Weighted cluster bounds for the spinless t–V model on the square lattice at n = 1/4

Spinless fermions move on an infinite two-dimensional lattice. The bond vectors, in the lattice basis, are (1,0), (0,1). Each site has four bonds.

  H = Σ_bonds [−t T_ij + V n_i n_j],

with T_ij = c†_i c_j + h.c. and n_i = c†_i c_i. Here t = 1 and V = 0.5. There are n = 1/4 fermions per site, and e is the ground-state energy per site. How well do clusters of 2 to 14 sites bound e from below?

Bounds are rounded outwards (lower ones down, upper ones up), and a tiny safety margin can shift even round values. Unless stated otherwise, gaps and percentages come from the printed numbers.

Single bonds. First write H as a sum of two-site operators h.
  2 per cell: h = −T_12 + 0.5 n_1 n_2. With N = 0 to 2 fermions the lowest levels are 0, −1 and 0.5.
A bond holds N = 1/2 on average, and the cheapest mixture has N = 0 and 1, with weights 1/2 and 1/2, so e ≥ 2 × [1/2 × (0) + 1/2 × (−1)] = −1.0000.

Upper bounds come from trial states. Uncorrelated sites, filled at random, have energy 0.0625. A Hartree–Fock state with about equal densities on all sites gives e ≤ −0.6207. Separate strips holding 9/10 of the bonds, in matrix-product states of bond dimension 50, give e ≤ −0.5847. A gap is the distance from a lower bound to −0.6207, relative to the energy 0.0625 + 0.6207 = 0.6832 gained over the uncorrelated sites.

Anderson's clusters. Averaging a ground state over the lattice's symmetries keeps its energy and gives equivalent terms equal means. So if a cluster operator h has the same total coefficient, for each type of term, as one cell of H − μ Σ n_i, then e − 0.25μ = ⟨h⟩, which is at least the lowest level λ of h over all sectors of particle number. Each bound has its own best μ, and a cluster's means refer to a mixture of the lowest states of h with the right density. The table gives the lower bound on e when each total is shared equally, and when the shares are optimized. Sites are named by position, so 10 is the site at (1,0).
row | sites | shape | bonds | largest sector | equal weights | optimized | gap | seconds
(a) | 00 01 10 | path | 2 | 3 | −1.0607 | −1.0001 | 56% | <0.1
(b) | 00 01 10 11 | 4-ring | 4 | 6 | −1.0001 | −1.0001 | 56% | <0.1
(c) | 00 01 02 11 | star | 3 | 6 | −1.1548 | −1.0001 | 56% | <0.1
(d) | 00 01 02 10 11 | 4-ring, one dangling site | 5 | 10 | −0.9063 | −0.8776 | 38% | <0.1
(e) | 01 10 11 12 21 | star | 4 | 10 | −0.9745 | −0.8535 | 34% | <0.1
(f) | 00 01 02 10 11 12 | two 4-rings | 7 | 20 | −0.8164 | −0.7833 | 24% | <0.1
(g) | 01 02 10 11 12 21 | 4-ring, two dangling sites | 6 | 20 | −0.8855 | −0.8159 | 29% | <0.1
(h) | 00 01 02 10 11 12 21 | two 4-rings, one dangling site | 8 | 35 | −0.7966 | −0.7480 | 19% | 0.1
(i) | 00 01 02 10 11 12 20 21 | three 4-rings | 10 | 70 | −0.8009 | −0.7376 | 17% | 0.2
(j) | 01 02 10 11 12 13 21 22 | two 4-rings, two dangling sites | 9 | 70 | −0.7773 | −0.7273 | 16% | 0.1
(k) | 00 01 02 10 11 12 20 21 22 | four 4-rings | 12 | 126 | −0.7436 | −0.7236 | 15% | 0.1
(l) | 01 02 03 10 11 12 13 21 22 | three 4-rings, one dangling site | 11 | 126 | −0.7950 | −0.7263 | 15% | 0.3
(m) | 01 02 03 10 11 12 13 21 22 23 | four 4-rings, one dangling site | 13 | 252 | −0.7701 | −0.7210 | 15% | 0.5
(n) | 01 02 10 11 12 13 20 21 22 31 | three 4-rings, two dangling sites | 12 | 252 | −0.7949 | −0.7243 | 15% | 0.5
(o) | 00 01 02 03 10 11 12 13 20 21 22 23 | six 4-rings | 17 | 924 | −0.7631 | −0.7121 | 13% | 1
(p) | 01 02 03 10 11 12 13 14 21 22 23 32 | four 4-rings, three dangling sites | 15 | 924 | −0.8091 | −0.7152 | 14% | 2
(q) | 01 02 03 10 11 12 13 20 21 22 23 30 31 32 | seven 4-rings | 20 | 3432 | −0.7375 | −0.6992 | 11% | 3
(r) | 01 02 03 10 11 12 13 14 20 21 22 23 31 32 | six 4-rings, one dangling site | 19 | 3432 | −0.7645 | −0.7001 | 12% | 15
With equal weights (c), (i), (l), (m), (n), (o), (p) and (r) each lose to some smaller cluster. Optimized, (j) with 8 sites beats every equal-weight row. At equal size, optimized (e) beats (d) and (j) beats (i) despite having fewer bonds.

Number the sites as listed, from 1. Row (d) has bonds 12 14 23 25 45. Its optimized weights, at μ = −1.18, round to
  h = −0.79(T_12 + T_25)/2 − 0.57(T_14 + T_45)/2 − 0.64 T_23 + 0.95(n_1 n_2 + n_2 n_5)/2 + 0.1(n_1 n_4 + n_4 n_5)/2 − 0.05 n_2 n_3 + 0.05(n_1 + n_5)/2 + 0.71 n_2 + 0.28 n_3 + 0.14 n_4.
With 0, 1, 2, … fermions the lowest levels are about 0.00, −0.582, −0.584, −0.41, 0.13, 2.18. The proved minimum gives e ≥ −0.5842 − 1.18 × 0.25 = −0.8792. A separate certificate, not shown, has less rounded coefficients, and its own minimum over all particle numbers gives −0.8776.

Row (e) has bonds 13 23 34 35. Its optimized weights, at μ = −0.85, round to
  h = −2(T_13 + T_23 + T_34 + T_35)/4 + (n_1 n_3 + n_2 n_3 + n_3 n_4 + n_3 n_5)/4 − 0.2(n_1 + n_2 + n_4 + n_5)/4 + 1.05 n_3.
The levels are about 0.00, −0.641, −0.631, −0.631, −0.637, 1.85. The proved minimum gives e ≥ −0.6413 − 0.85 × 0.25 = −0.8538. A separate certificate with less rounded coefficients gives −0.8535.

Row (f) has bonds 12 14 23 25 36 45 56. Its optimized weights, at μ = −1.15, round to
  h = −1.35(T_12 + T_23 + T_45 + T_56)/4 − 0.39(T_14 + T_36)/2 − 0.26 T_25 + 0.74(n_1 n_2 + n_2 n_3 + n_4 n_5 + n_5 n_6)/4 − 0.14(n_1 n_4 + n_3 n_6)/2 + 0.4 n_2 n_5 + 0.62(n_1 + n_3 + n_4 + n_6)/4 + 0.53(n_2 + n_5)/2.
The levels are about 0.00, −0.495, −0.496, −0.498, −0.15, 0.64, 2.15. The proved minimum gives e ≥ −0.4978 − 1.15 × 0.25 = −0.7853. A separate certificate with less rounded coefficients gives −0.7833.

Row (k) has bonds 12 14 23 25 36 45 47 56 58 69 78 89. In its certificate, at μ = −1.59, h is the sum over rows of the coefficient times the average of the operators.
operators | equal share | mean at equal shares (uncertified) | optimized coefficient, rounded
T_ij, total −2:
  T_12, T_14, T_23, T_36, T_47, T_69, T_78, T_89 | 2/3 | 0.41 | −0.98
  T_25, T_45, T_56, T_58 | 1/3 | 0.33 | −1.02
n_i n_j, total 1:
  n_1 n_2, n_1 n_4, n_2 n_3, n_3 n_6, n_4 n_7, n_6 n_9, n_7 n_8, n_8 n_9 | 2/3 | 0.01 | 0.09
  n_2 n_5, n_4 n_5, n_5 n_6, n_5 n_8 | 1/3 | 0.03 | 0.91
n_i, total 1.59:
  n_1, n_3, n_7, n_9 | 4/9 | 0.23 | 0.49
  n_2, n_4, n_6, n_8 | 4/9 | 0.28 | 0.72
  n_5 | 1/9 | 0.22 | 0.38
The levels are about 0.00, −0.324, −0.326, −0.327, −0.20, 0.01, 0.29, 0.67, 1.06, 2.59. The proved minimum gives e ≥ −0.3274 − 1.59 × 0.25 = −0.7249. A separate certificate with less rounded coefficients gives −0.7236. Equal weights let ⟨T_12⟩ exceed ⟨T_25⟩ by 0.08, and the optimum brings both to about 0.37.

Reweighting (k) gains 0.0200, or 16% of its gap at equal weights. By the unrounded bounds of separate runs, reweighting only n_i n_j gives 26% of that gain, only T_ij gives 22% and only n_i gives 18%. Reweighting all but n_i n_j gives 91%, all but T_ij gives 48% and all but n_i gives 71%.

The gap 0.1029 of (k) splits among the terms of H by the difference of their uncertified means:
term | coefficient per site | mean in the bound | in the best trial state | part of the gap
T_ij | −2 | 0.3730 | 0.3282 | 0.090
n_i n_j | 1 | 0.0224 | 0.0356 | 0.013

Result: −0.6992 ≤ e ≤ −0.6207, a gap of 11%. The lower bound comes from row (q), by a separate certificate that is not shown.